Exactly solvable pieces for the spin-1/2 Heisenberg model on the triangle-decorated quartz net, J = (1, 1)

Spins 1/2 sit on the infinite quartz net with an extra site joined to both ends of every bond. Its 3D cell has nine sites (A1 to A3, B1 to B6), and A2(0,−1,0) is A2 shifted by (0,−1,0) cells. Each cell's 18 bonds form two symmetry classes:
class 1, J₁ = 1: A1–A2, A1–A2(0,−1,0), A1–A3, A1–A3(−1,−1,0), A2–A3(0,0,1), A2–A3(−1,0,1) (original bonds, making a connected net)
class 2, J₂ = 1: A1–B1, A1–B2, A1–B3, A1–B4, A2–B2, A2–B4(0,1,0), A2–B5, A2–B6, A3–B1(1,1,0), A3–B3, A3–B5(0,0,−1), A3–B6(1,0,−1) (making a connected net)
H = Σ J Sᵢ·Sⱼ counts each bond once, with ħ = 1. Bound the ground-state energy per site, e.

Decimal bounds are rounded outwards (lower ones down, upper ones up). Gaps and percentages come from the printed numbers.

Let cₖ be the mean of ⟨S·S⟩ over class k. The classes have 2/3 and 4/3 bonds per site, so e = (2/3)c₁ + (4/3)c₂. An operator inequality on a small piece, averaged over its symmetry copies, constrains c₁ and c₂ in any state. Minimizing e under such constraints gives a lower bound. A piece's sites are numbered as listed, and a sum of spins shares its letter with its quantum number.

Single bonds allow −3/4 ≤ c₁, c₂ ≤ 1/4, so e ≥ −3/2, with the optimum c = (−3/4, −3/4).

Stars.
(a) On the four-arm star {A1, B1, B2, B3, B4}, K = S₂+S₃+S₄+S₅ and T = S₁+K give S₁·K = (1/2)T(T+1) − (1/2)K(K+1) − 3/8, with minimum −3/2 at (K, T) = (2, 3/2) (next −1 at (1, 1/2), then 0 at (0, 1/2)). Its four bonds of class 2 give 4c₂ ≥ −3/2, which the last optimum's −3 violates.
(b) On the eight-arm star {A1, A2, A3, B1, B2, B3, B4, A2(0,−1,0), A3(−1,−1,0)}, K = S₂+…+S₉ and T = S₁+K give S₁·K = (1/2)T(T+1) − (1/2)K(K+1) − 3/8, with minimum −5/2 at (K, T) = (4, 7/2) (next −2 at (3, 5/2), then −3/2 at (2, 3/2)). Its bonds 1–2, 1–3, 1–8, 1–9 (class 1) and 1–4, 1–5, 1–6, 1–7 (class 2) give 4c₁ + 4c₂ ≥ −5/2, which the last optimum's −6 violates.
By (a) and (b), e = (1/6)(4c₂) + (1/6)(4c₁ + 4c₂) ≥ −1/4 − 5/12 = −2/3, now at c = (−1/4, −3/8).

Simplices.
(c) On the triangle {A1, A2, B2}, T = S₁+S₂+S₃ gives S₁·S₂ + S₁·S₃ + S₂·S₃ = (1/2)T(T+1) − 9/8, with minimum −3/4 at T = 1/2 (next 3/4 at 3/2). Its bonds 1–2 (class 1) and 1–3, 2–3 (class 2) give c₁ + 2c₂ ≥ −3/4, which the last optimum's −1 violates.
By (c), e = (2/3)(c₁ + 2c₂) ≥ −1/2, now at c = (−3/8, −3/16).

Pieces with weighted inner bonds.
(d) On the four-triangle windmill {A1, A2, B2, A3, B3, B1, A3(−1,−1,0), B4, A2(0,−1,0)}, K = S₂+S₃, L = S₄+S₅, M = S₆+S₇, N = S₈+S₉, P = K+L+M+N and T = S₁+P give 2S₁·P + S₈·S₉ + S₆·S₇ + S₄·S₅ + S₂·S₃ = T(T+1) − P(P+1) + (1/2)N(N+1) + (1/2)M(M+1) + (1/2)L(L+1) + (1/2)K(K+1) − 15/4, with minimum −4 at (K, L, M, N, P, T) = (0, 0, 0, 1, 1, 1/2), (0, 0, 1, 1, 2, 3/2), (0, 1, 1, 1, 3, 5/2) and (1, 1, 1, 1, 4, 7/2) (next −3), up to swapping like groups of sites. Its four class-1 and eight class-2 bonds, counted with their weights, give 8c₁ + 12c₂ ≥ −4, which the last optimum's −21/4 violates.
By (a) and (d), e = (1/12)(4c₂) + (1/12)(8c₁ + 12c₂) ≥ −1/8 − 1/3 = −11/24, now at c = (1/16, −3/8).

Trial states give upper bounds.
Point the spins in a plane, with A1 at 0°, A2 at 120°, A3 at 240°, B1 at 120°, B2 at 240°, B3 at 120°, B4 at 240°, B5 at 0°, B6 at 0° in every cell. Then c₁ = (1/4)cos 120° and c₂ = (1/4)cos 120°, so e ≤ −1/4 = −0.25.
Or isolate the two-arm stars {A1, B1, B2}, {A2, B5, B4(0,1,0)} and {A3, B3, B6(1,0,−1)}, repeated in every cell. Rotation-averaged ground states make all other bonds vanish. On {A1, B1, B2}, K = S₂+S₃ and T = S₁+K give S₁·K = (1/2)T(T+1) − (1/2)K(K+1) − 3/8, with minimum −1 at (K, T) = (1, 1/2). So e ≤ (−3 × 1)/9 = −1/3 < −0.3333.

Each row keeps the pieces above it, except in the last column. Gaps run from the exact fractions above to the −1/3 of the product of pieces, relative to its magnitude.
pieces added | inequalities kept for these pieces (the strongest for each left side) | e ≥ | gap | e ≥ from these and single bonds
single bonds | 4 | −1.5000 | 350% | −1.5000
stars | 7 | −0.6667 | 100% | −0.6667
simplices | 1 | −0.5000 | 50% | −0.5000
pieces with weighted inner bonds | 14 | −0.4584 | 38% | −0.4792
The last column also rests on:
  2c₁ + 7c₂ ≥ −11/4, from weights 2 (1–2, 1–3, 1–4, 1–5) and 1 (4–5) on the 5-site piece {A1, B1, B3, A2, B2}
  for pieces with weighted inner bonds, e = (1/12)(2c₁ + 7c₂) + (1/16)(8c₁ + 12c₂) ≥ −11/48 − 1/4 = −23/48
Of the inequalities kept in all rows together, 17 aren't printed above, as no bound in the table needs them.

So −0.4584 ≤ e ≤ −0.3333. The product of pieces, with c = (0, −1/4), leaves slack 1/2 in (a) and 1 in (d). Multiplied by 1/12 and 1/12, that is 33% and 67% of the gap of 1/8. With e ≤ −1/3, single bonds and the lettered inequalities force c₁ ≥ −0.500; −0.375 ≤ c₂ ≤ 0.000.

Varying J₂ alone also uses:
  4c₁ ≥ −3/2, from equal weights on the four-arm star {A1, A2, A3, A2(0,−1,0), A3(−1,−1,0)}
The bound is then a broken line:
J₂ | optimal c | e ≥
0 to 3/4 | (−3/8, −1/12) | −1/4 − (1/9)J₂
3/4 to 2 | (1/16, −3/8) | 1/24 − (1/2)J₂